Seven pairs in 14 levels of a triaxial oscillator, with a separable coupling

A grain has 14 twofold levels at ε₁, …, ε₁₄ = 0, 0.6, 1.8, 5.3, 5.9, 6.5, 7.1, 7.7, 8.9, 11.2, 11.8, 12.4, 12.4, 13. With b_i† creating a pair in level i and n_i = b_i†b_i = 0 or 1, H = Σ 2ε_i n_i − Σ G_ij b_i†b_j, where G_ij = 1.2·ij/196. Bound the lowest energy E of 14 electrons that are all paired (3,432 states).

Bounds are rounded outwards (lower ones down, upper ones up). Gaps come from the printed numbers.

The best single filling of seven levels gives E ≤ 54.4 − 6/7 ≤ 53.543. Second-order perturbation theory lowers that by 0.343²/1.11 + 0.386²/3.40 + 0.294²/2.23 + 0.6²/10.9 + … (49 terms) ≈ 0.605, to 52.938, which the bounds below show to be over E. ⟨H⟩ is linear in the positive matrix P_ij = ⟨b_i†b_j⟩ of trace 7, and a single pair's energies are ≥ −0.01, 1.16, 3.51, 10.27, …, so E ≥ 7·(−0.01) = −0.07. Yang's cap of 7·8/14 = 4 on P's eigenvalues gives E ≥ 4·(−0.01) + 3·1.16 ≥ 3.44.

Projected BCS gives E ≤ 51.992 and diagonalization gives E ≤ 51.952, a gain of 1.591 on the single filling, and gaps are shares of that. Minimizing ⟨H⟩ under more and more conditions that every state obeys (⪰ 0 marks a Gram matrix) gives lower bounds:
(1) P ⪰ 0, ⟨n_i⟩ ≤ 1 and Σ⟨n_i⟩ = 7 (105 moments, 40 ms): E ≥ 44.650, gap 459%. This optimum has |P(1,2)| = 1.00, above √((1 − ⟨n₁⟩)(1 − ⟨n₂⟩)) = √((1 − 1.00)(1 − 1.00)), which (2) forbids.
(2) Holes, ⟨b_i b_j†⟩ ⪰ 0 (105 moments, 40 ms): E ≥ 51.133, gap 51%.
(3) Positive density matrices for all 91 sets of two levels (196 moments, 0.3 s): E ≥ 51.133, no gain to these digits.
(4) ⟨n_i n_j⟩ ⪰ 0 and Σ_j ⟨n_i n_j⟩ = 7⟨n_i⟩ (196 moments, 0.3 s): E ≥ 51.881, gap 4.5%.
(5) The 28 matrices ⟨m b_i†b_j + (1 − m) b_j b_i†⟩ ⪰ 0, with m = n_k or 1 − n_k and i, j ≠ k (196 moments, 0.4 s): E ≥ 51.881, no gain to these digits.
(6) Both halves of (5) separately, with Σ_(k≠i,j) ⟨n_k b_i†b_j⟩ = 6 P_ij for i ≠ j (1,288 moments, 2 s): E ≥ 51.889, gap 4.0%.
At (5), dropping (2) gives 51.877, (3) gives 51.231 and (4) gives 51.625.

Some of the moments at some of these optima (uncertified), beside the trial states':
optimum | (1) | (2) | (4) | (6) | projected BCS | diagonalization
⟨n₁⟩ | 1.00 | 1.00 | 1.00 | 1.00 | 1.00 | 1.00
⟨n₄⟩ | 1.00 | 0.92 | 0.97 | 0.97 | 0.97 | 0.97
⟨n₅⟩ | 1.00 | 0.76 | 0.93 | 0.93 | 0.93 | 0.93
⟨n₆⟩ | 0.78 | 0.52 | 0.85 | 0.85 | 0.84 | 0.85
⟨n₇⟩ | 0.42 | 0.51 | 0.65 | 0.65 | 0.66 | 0.66
⟨n₈⟩ | 0.29 | 0.49 | 0.30 | 0.30 | 0.30 | 0.30
⟨n₉⟩ | 0.15 | 0.35 | 0.12 | 0.12 | 0.11 | 0.11
⟨n₁₀⟩ | 0.07 | 0.09 | 0.04 | 0.04 | 0.04 | 0.04
⟨n₁₁⟩ | 0.07 | 0.09 | 0.04 | 0.04 | 0.04 | 0.04
⟨n₁₄⟩ | 0.08 | 0.09 | 0.04 | 0.04 | 0.04 | 0.04
P(7,1) | 0.65 | 0.01 | 0.01 | 0.01 | 0.01 | 0.01
P(7,6) | 0.57 | 0.48 | 0.17 | 0.18 | 0.20 | 0.19
P(7,8) | 0.35 | 0.50 | 0.38 | 0.37 | 0.32 | 0.34
P(7,9) | 0.25 | 0.42 | 0.22 | 0.23 | 0.21 | 0.21
P(7,14) | 0.18 | 0.21 | 0.12 | 0.12 | 0.13 | 0.12
P's top eigenvalue | 7.00 | 2.74 | 1.62 | 1.63 | 1.61 | 1.60

In all, E is 51.889 to 51.952, with the lower bound from step (6), whose own certificate isn't printed. Other sectors are bounded by separate runs of step (6) and of the trial states. A single electron added to level 8 blocks it and brings ε = 7.7, for an energy of 60.367 to 60.390, while 7 pairs have 51.889 to 51.952 and 8 have 66.766 to 66.844. The first minus the mean of the other two, an odd–even difference, is 0.969 to 1.063, so an unpaired electron in this level costs energy.